Exactly solvable pieces for the spin-3/2 Heisenberg model on the frustrated bilayer kagome lattice, J = (1/2, 1, 1/2)

Spins 3/2 sit on the infinite frustrated bilayer kagome lattice. Its 2D cell has six sites (A1 to A6), and A3(−1,1) is A3 shifted by (−1,1) cells. Each cell's 27 bonds form three symmetry classes:
class 1, J₁ = 1/2: A1–A3, A1–A3(−1,1), A1–A5, A1–A5(0,1), A2–A4, A2–A4(1,−1), A2–A6, A2–A6(1,0), A3–A5, A3–A5(1,0), A4–A6, A4–A6(0,1) (in a layer, making separate nets)
class 2, J₂ = 1: A1–A4, A2–A3, A5–A6 (rungs, making dimers)
class 3, J₃ = 1/2: A1–A2, A1–A2(−1,1), A1–A6, A1–A6(0,1), A2–A5, A2–A5(1,0), A3–A4, A3–A4(1,−1), A3–A6, A3–A6(1,0), A4–A5, A4–A5(0,1) (diagonals between the layers, making a connected net)
H = Σ J Sᵢ·Sⱼ counts each bond once, with ħ = 1. Bound the ground-state energy per site, e.

Decimal bounds are rounded outwards (lower ones down, upper ones up). Gaps and percentages come from the printed numbers.

Let cₖ be the mean of ⟨S·S⟩ over class k. The classes have 2, 1/2 and 2 bonds per site, so e = c₁ + (1/2)c₂ + c₃. An operator inequality on a small piece, averaged over its symmetry copies, constrains c₁, c₂ and c₃ in any state. Minimizing e under such constraints gives a lower bound. A piece's sites are numbered as listed, and a sum of spins shares its letter with its quantum number.

Single bonds allow −15/4 ≤ c₁, c₂, c₃ ≤ 9/4, so e ≥ −75/8, with the optimum c = (−15/4, −15/4, −15/4).

Stars.
(a) On the five-arm star {A1, A2, A4, A6, A6(0,1), A2(−1,1)}, K = S₂+…+S₆ and T = S₁+K give S₁·K = (1/2)T(T+1) − (1/2)K(K+1) − 15/8, with minimum −51/4 at (K, T) = (15/2, 6) (next −45/4 at (13/2, 5), then −39/4 at (11/2, 4)). Its bonds 1–3 (class 2) and 1–2, 1–4, 1–5, 1–6 (class 3) give c₂ + 4c₃ ≥ −51/4, which the last optimum's −75/4 violates.
(b) The five-arm star {A1, A3, A4, A5, A5(0,1), A3(−1,1)} has the levels of (a). Its bonds 1–2, 1–4, 1–5, 1–6 (class 1) and 1–3 (class 2) give 4c₁ + c₂ ≥ −51/4, which the last optimum's −75/4 violates.
By (a) and (b), e = (1/4)(c₂ + 4c₃) + (1/4)(4c₁ + c₂) ≥ −51/16 − 51/16 = −51/8, now at c = (−9/4, −15/4, −9/4).

Simplices.
(c) On the 6-site simplex {A1, A2, A3, A4, A5, A6}, T = S₁+…+S₆ gives (the sum of all pairs' products among S₁, S₂, S₃, S₄, S₅, S₆) = (1/2)T(T+1) − 45/4, with minimum −45/4 at T = 0 (next −41/4 at 1, then −33/4 at 2). Its six class-1, three class-2 and six class-3 bonds give 6c₁ + 3c₂ + 6c₃ ≥ −45/4, which the last optimum's −153/4 violates.
By (c), e = (1/6)(6c₁ + 3c₂ + 6c₃) ≥ −15/8, now at c = (−7/4, 9/4, −5/4).

Complete multipartite pieces.
(d) On the triangular bipyramid {A3, A4, A5, A1, A2}, K = S₄+S₅ and T = S₁+S₂+S₃+K give S₁·S₂ + S₁·S₃ + S₁·K + S₂·S₃ + S₂·K + S₃·K = (1/2)T(T+1) − (1/2)K(K+1) − 45/8, with minimum −45/4 at (K, T) = (3, 1/2) (next −39/4 at (3, 3/2), then −33/4 at (2, 1/2)). Its bonds 1–3, 1–4, 2–5, 3–4 (class 1), 1–5, 2–4 (class 2) and 1–2, 2–3, 3–5 (class 3) give 4c₁ + 2c₂ + 3c₃ ≥ −45/4, which the last optimum's −25/4 satisfies.
They gain nothing, as c = (−7/4, 9/4, −5/4) still satisfies all 17 inequalities kept for these pieces. The others aren't listed here.

Pieces with weighted inner bonds gain nothing, as c = (−69/44, 3/4, −15/22) has the same energy and satisfies the earlier ones and all 1298 inequalities kept for these pieces, which aren't listed here.

Trial states give upper bounds.
Put A4, A5 and A6 down and A1, A2 and A3 up in every cell. Then 8 of 12, 1 of 3 and 8 of 12 bonds are antiparallel, so c = (−3/4, 3/4, −3/4) and e ≤ −9/8 = −1.125.
Or isolate the bonds {A1, A4}, {A2, A3} and {A5, A6}, repeated in every cell. Rotation-averaged ground states make all other bonds vanish. So e ≤ (−3 × 15/4)/6 = −15/8 = −1.875.

Each row keeps the pieces above it, except in the last column. Gaps run from the exact fractions above to the −15/8 of the product of pieces, relative to its magnitude.
pieces added | inequalities kept for these pieces (the strongest for each left side) | e ≥ | gap | e ≥ from these and single bonds
single bonds | 6 | −9.3750 | 400% | −9.3750
stars | 19 | −6.3750 | 240% | −6.3750
simplices | 6 | −1.8750 | 0% | −1.8750
complete multipartite pieces | 17 | −1.8750 | 0% | −3.0938
pieces with weighted inner bonds | 1298 | −1.8750 | 0% | −1.8750
The last column also rests on:
  4c₁ + c₂ + 4c₃ ≥ −45/4, from equal weights on the triangular bipyramid {A2, A3, A5, A1, A4}
  4c₁ + 3c₂ + 6c₃ ≥ −63/4, from equal weights on the complete multipartite graph of 1 + 1 + 2 + 2 sites {A2, A3, A1, A5, A4, A6}
  20c₁ + 10c₂ + 20c₃ ≥ −75/2, from weights 4 (3–4, 3–5, 3–6, 4–5, 4–6, 5–6), 3 (1–3, 1–4, 1–5, 1–6, 2–3, 2–4, 2–5, 2–6) and 2 (1–2) on the 6-site simplex {A1, A2, A3, A4, A5, A6}
  for complete multipartite pieces, e = (1/8)(4c₁ + 2c₂ + 3c₃) + (1/16)(4c₁ + c₂ + 4c₃) + (1/16)(4c₁ + 3c₂ + 6c₃) ≥ −45/32 − 45/64 − 63/64 = −99/32
  for pieces with weighted inner bonds, e = (1/20)(20c₁ + 10c₂ + 20c₃) ≥ −15/8
Of the inequalities kept in all rows together, 1333 aren't printed above, as no bound in the table needs them.

The bounds meet, so e = −15/8 and the product of pieces is an exact ground state.

Varying J₃ alone also uses:
  3c₁ − 8c₃ ≥ −57/4, from weights 3 (2–3) and −4 (1–2, 1–3) on the triangle {A1, A2, A6}
  2c₁ + 8c₃ ≥ −33/2, from weights 2 (1–2, 1–3, 1–4, 1–5) and 1 (2–3, 4–5) on the bow tie {A1, A2, A6, A6(0,1), A2(−1,1)}
  6c₁ + 5c₂ + 20c₃ ≥ −201/4, from weights 5 (1–2, 1–3, 1–4, 1–5, 1–6) and 1 (2–3, 2–4, 2–5, 2–6, 3–4, 5–6) on the 6-site piece {A1, A4, A2, A6, A6(0,1), A2(−1,1)}
The bound is then a broken line:
J₃ | optimal c | e ≥
0 to 1/2 | (−57/44, −15/4, 57/44) | −279/88 + (57/22)J₃
1/2 to 9/5 | (87/52, −111/52, −129/52) | 63/104 − (129/26)J₃
9/5 to 2 | (9/4, −9/4, −21/8) | 9/8 − (21/4)J₃